Bounds on the lowest ²Σ⁺ and ⁴Σ⁺ levels of CHeH⁶⁺ (line with spacings R and 3R/2, R = 0.8 bohr)

Three electrons move in the continuum around fixed nuclei: H, C and He lie on a line in that order, with spacings R and 3R/2, where R = 0.8. In atomic units Ĥ = h₁ + h₂ + h₃ + 1/r₁₂ + 1/r₁₃ + 1/r₂₃, with h = −∇²/2 − 1/r_H − 6/r_C − 2/r_He. Energies omit the nuclear repulsion, 6/0.8 + 12/1.2 + 2/2 = 18.5. The point group is C∞v, of whose rotations about the z axis only multiples of 45° are used to sort the states. In each of the sectors ²Σ⁺ (totally symmetric) and ⁴Σ⁺, the levels are E₀ ≤ E₁ ≤ …, with each multiplet counted once. Enclose E₀.

Bounds are rounded outwards (lower ones and ρ down, upper ones up). Percentage gaps come from the printed numbers.

The simplest bound unites the centres. With the hydrogen-like g_A = −∇²/2 − 9/r_A, h = (1/9)g_H + (2/3)g_C + (2/9)g_He, so dropping the repulsion and filling each g's shells gives at least −91.125 for doublets (1s² 2s) and −60.75 for quartets (1s 2s 2p). The states of h below −2 are counted by the eigenvalues above 1 of its Birman–Schwinger kernel. Expanding that in 1950 Sturmians, with a bound on the rest, shows that eigenvalue number 31 is at most 0.952, so there are only 30: 10×σ + 6×π + 3×δ + φ. Gaussian orbitals |i⟩ approximate those, and 6×σ + 3×π + δ more allow for correlation. Bounds on their residuals prove h ≥ Σ eᵢ|i⟩⟨i| − 2(1 − P), where P projects on all 44. These are the main ones used below, with their radius about the centre of charge, their mean inverse distance from each kind of centre (which shows where they sit) and their e:

orbital | √⟨r²⟩ | ⟨1/r_H⟩ | ⟨1/r_C⟩ | ⟨1/r_He⟩ | e
1σ | 0.339 | 1.25 | 6.00 | 0.83 | −20.923
2σ | 0.885 | 0.89 | 1.37 | 1.70 | −8.164
3σ | 1.03 | 1.75 | 1.62 | 0.72 | −7.324
1π | 0.852 | 1.00 | 1.60 | 0.78 | −7.004
4σ | 1.2 | 0.75 | 1.16 | 1.62 | −5.324
5σ | 1.6 | 0.81 | 0.86 | 0.76 | −4.021
1δ | 1.5 | 0.67 | 0.81 | 0.62 | −3.779
1φ | 2.3 | 0.46 | 0.50 | 0.45 | −2.334

Without repulsion a configuration has its bare energy, the sum of its e. Bazley's projection restores part of the repulsion: by Cauchy–Schwarz, 1/r₁₂ is at least the operator that is (Q r₁₂ Q)⁻¹ on a set Q of orbital pairs and 0 elsewhere. One use of it is to split Ĥ into pairs, as half the sum of hᵢ + hⱼ + 2/rᵢⱼ. Each term is then above −26.883 (³Σ⁺) as a triplet and −35.403 (¹Σ⁺) as a singlet. That gives (3/4)(−26.883 − 35.403) ≥ −46.715 for doublets, which have on average 3/2 pairs of each kind, and (3/2)(−26.883) ≥ −40.325 for quartets, whose three pairs are all triplets. With the three projected repulsions kept together, a state with an electron outside P is only known to lie above the other two electrons' bound plus that electron's −2. That is a ceiling on the bounds, at −38.531 − 2 = −40.531 for doublets and −27.929 − 2 = −29.929 for quartets. With all pairs in Q, the sectors with the lowest bounds are:

sector | lowest configuration | bare | configurations | E₀ ≥
²Σ⁺ | (1σ)² 2σ | −20.923 − 20.923 − 8.164 = −50.010 | 3328 | −44.459
²Π | (1σ)² 1π | −20.923 − 20.923 − 7.004 = −48.850 | 4741 | −42.911
²Δ | (1σ)² 1δ | −20.923 − 20.923 − 3.779 = −45.625 | 3508 | −40.877
²Φ | (1σ)² 1φ | −20.923 − 20.923 − 2.334 = −44.180 | 2349 | ceiling
⁴Σ⁺ | 1σ 2σ 3σ | −20.923 − 8.164 − 7.324 = −36.411 | 1412 | −33.365
⁴Π | 1σ 2σ 1π | −20.923 − 8.164 − 7.004 = −36.091 | 2245 | −32.755
⁴Σ⁻ | 1σ (1π)² | −20.923 − 7.004 − 7.004 = −34.931 | 1076 | −31.319
⁴Δ | 1σ 2σ 1δ | −20.923 − 8.164 − 3.779 = −32.866 | 1628 | −30.365
⁴Φ | 1σ 1π 1δ | −20.923 − 7.004 − 3.779 = −31.706 | 1085 | ceiling

The next bare energies in ²Σ⁺ are (1σ)² 3σ at −49.170, (1σ)² 4σ at −47.170 and (1σ)² 5σ at −45.867. The next bare energies in ⁴Σ⁺ are 1σ 2σ 4σ at −34.411, 1σ 3σ 4σ at −33.571 and 1σ 2σ 5σ at −33.108. With Q limited to pairs of the lowest orbitals (45 s in all), the ceiling and the first two levels' bounds are:

orbitals | ²Σ⁺ ceiling | E₀ ≥ | E₁ ≥ | ⁴Σ⁺ ceiling | E₀ ≥ | E₁ ≥
2 | −41.092 | −46.417 | −45.160 | −30.248 | −35.376 | −33.573
3 | −41.022 | −45.108 | −44.347 | −30.046 | −33.628 | −33.371
5 | −41.016 | −45.101 | −44.341 | −30.046 | −33.628 | −33.371
8 | −40.993 | −45.046 | −44.072 | −30.016 | −33.594 | −32.038
13 | −40.985 | −44.996 | −44.057 | −29.989 | −33.558 | −31.683
18 | −40.961 | −44.968 | −43.978 | −29.984 | −33.515 | −31.637
30 | −40.949 | −44.946 | −43.948 | −29.977 | −33.496 | −31.628
37 | −40.903 | −44.865 | −43.876 | −29.956 | −33.457 | −31.559
44 | −40.531 | −44.459 | −43.388 | −29.929 | −33.365 | −31.498

For a normalized ψ of K symmetrized correlated Gaussians, λ = ⟨Ĥ⟩ is an upper bound and r = (Ĥ − λ)ψ is the residual. If λ < ρ ≤ E₁, then (Ĥ − E₀)(Ĥ − ρ) ≥ 0, which gives Temple's E₀ ≥ λ − ‖r‖²/(ρ − λ). Even with half its kinetic energy, h is certified to stay above −42. So with T the electrons' kinetic energy and any s > 0, Ĥ + c ≥ (T + s)/2 for c = 126 + s/2. Dividing the product by Ĥ + c discounts the residual's short wavelengths, and gives the weighted bound E₀ ≥ λ − μ(ρ + c)/(ρ − λ) for a certified μ ≥ 2⟨r|(T + s)⁻¹|r⟩. Both norms are rounded up far enough to cover the rounding of λ.

²Σ⁺ has ρ = −43.39, s = 50 and c = 151:

K | λ | ‖r‖² | μ | Temple's bound | weighted bound | seconds
4 | −43.685 | 440 | 0.608 | −1535.3 | −265.472 | 0.2
8 | −43.959 | 324 | 0.244 | −613.4 | −90.105 | 0.4
16 | −44.069 | 156 | 0.0847 | −273.9 | −57.493 | 1.0
32 | −44.131 | 126 | 0.0333 | −214.2 | −48.967 | 3.2
64 | −44.146 | 59.3 | 0.00820 | −122.6 | −45.314 | 11
128 | −44.150 | 34.3 | 0.00174 | −89.3 | −44.397 | 46
256 | −44.1507 | 16.2 | 0.000291 | −65.5 | −44.1919 | 170

In the last row ρ − λ = 0.7607, so the weighted bound subtracts 0.000291·107.61/0.7607 ≤ 0.0412.

⁴Σ⁺ has ρ = −31.5, s = 50 and c = 151:

K | λ | ‖r‖² | μ | Temple's bound | weighted bound | seconds
4 | −32.711 | 291 | 0.427 | −273.1 | −74.847 | 0.3
8 | −33.054 | 218 | 0.279 | −173.4 | −54.509 | 0.8
16 | −33.226 | 153 | 0.131 | −121.9 | −42.296 | 1.6
32 | −33.305 | 104 | 0.0455 | −91.0 | −36.318 | 4.3
64 | −33.328 | 56.6 | 0.0119 | −64.3 | −34.106 | 13
128 | −33.334 | 30.2 | 0.00251 | −49.9 | −33.498 | 47
256 | −33.3352 | 14.4 | 0.000549 | −41.19 | −33.3710 | 170

In the last row ρ − λ = 1.8352, so the weighted bound subtracts 0.000549·119.5/1.8352 ≤ 0.0358.

Here are the lower bounds together. In brackets is each one's gap to the best upper bound, relative to the ionization energy (the ion's ground energy, from a separate trial function, less this level's upper bound: −38.243 + 44.150 = 5.907 for ²Σ⁺) and the mean electron repulsion (2.900 for ⁴Σ⁺).

method | ²Σ⁺ | ⁴Σ⁺
united centres | −91.125 (795%) | −60.75 (945%)
bare | −50.010 (99%) | −36.411 (106%)
pairs | −46.715 (43%) | −40.325 (241%)
Bazley, 44 orbitals | −44.459 (5.2%) | −33.365 (1.0%)
Temple | −65.5 (361%) | −41.19 (271%)
weighted | −44.1919 (0.70%) | −33.3710 (1.2%)
E₀ ∈ | [−44.1919, −44.1507] | [−33.365, −33.3352]

⁴Σ⁺ − ²Σ⁺ is in [10.7857, 10.8567], and the first row whose bound on ⁴Σ⁺ proves that order is "bare". Adding 18.5 for the centres puts ²Σ⁺ above −25.692, at least 8.655 above separated ground-state C⁴⁺ + He⁺ + H⁺ (at most −(6 − 5/16)² − 2 ≤ −34.347, by a screened 1s² trial function). Adding 18.5 for the centres puts ⁴Σ⁺ above −14.865, at least 5.635 above separated ground-state C⁵⁺ + He⁺ + H (−18 − 2 − 1/2 = −20.5). The lowest doublet is ²Σ⁺, as the same methods give ²Π ≥ −42.911, ²Δ ≥ −40.877 and at least −40.531 in every other sector. The lowest quartet is ⁴Σ⁺, as the same methods give ⁴Π ≥ −32.755, ⁴Σ⁻ ≥ −31.319, ⁴Δ ≥ −30.365 and at least −29.929 in every other sector. The last trial functions have these means, which are not bounds (Σ runs over the electrons or their pairs, and equivalent centres are averaged):

state | kinetic energy | r₁₂ | Σ1/rᵢⱼ | Σ1/r_H | Σ1/r_C | Σ1/r_He
²Σ⁺ | 35.617 | 0.905 | 5.452 | 3.149 | 12.436 | 3.728
⁴Σ⁺ | 25.971 | 1.28 | 2.900 | 3.791 | 8.600 | 3.409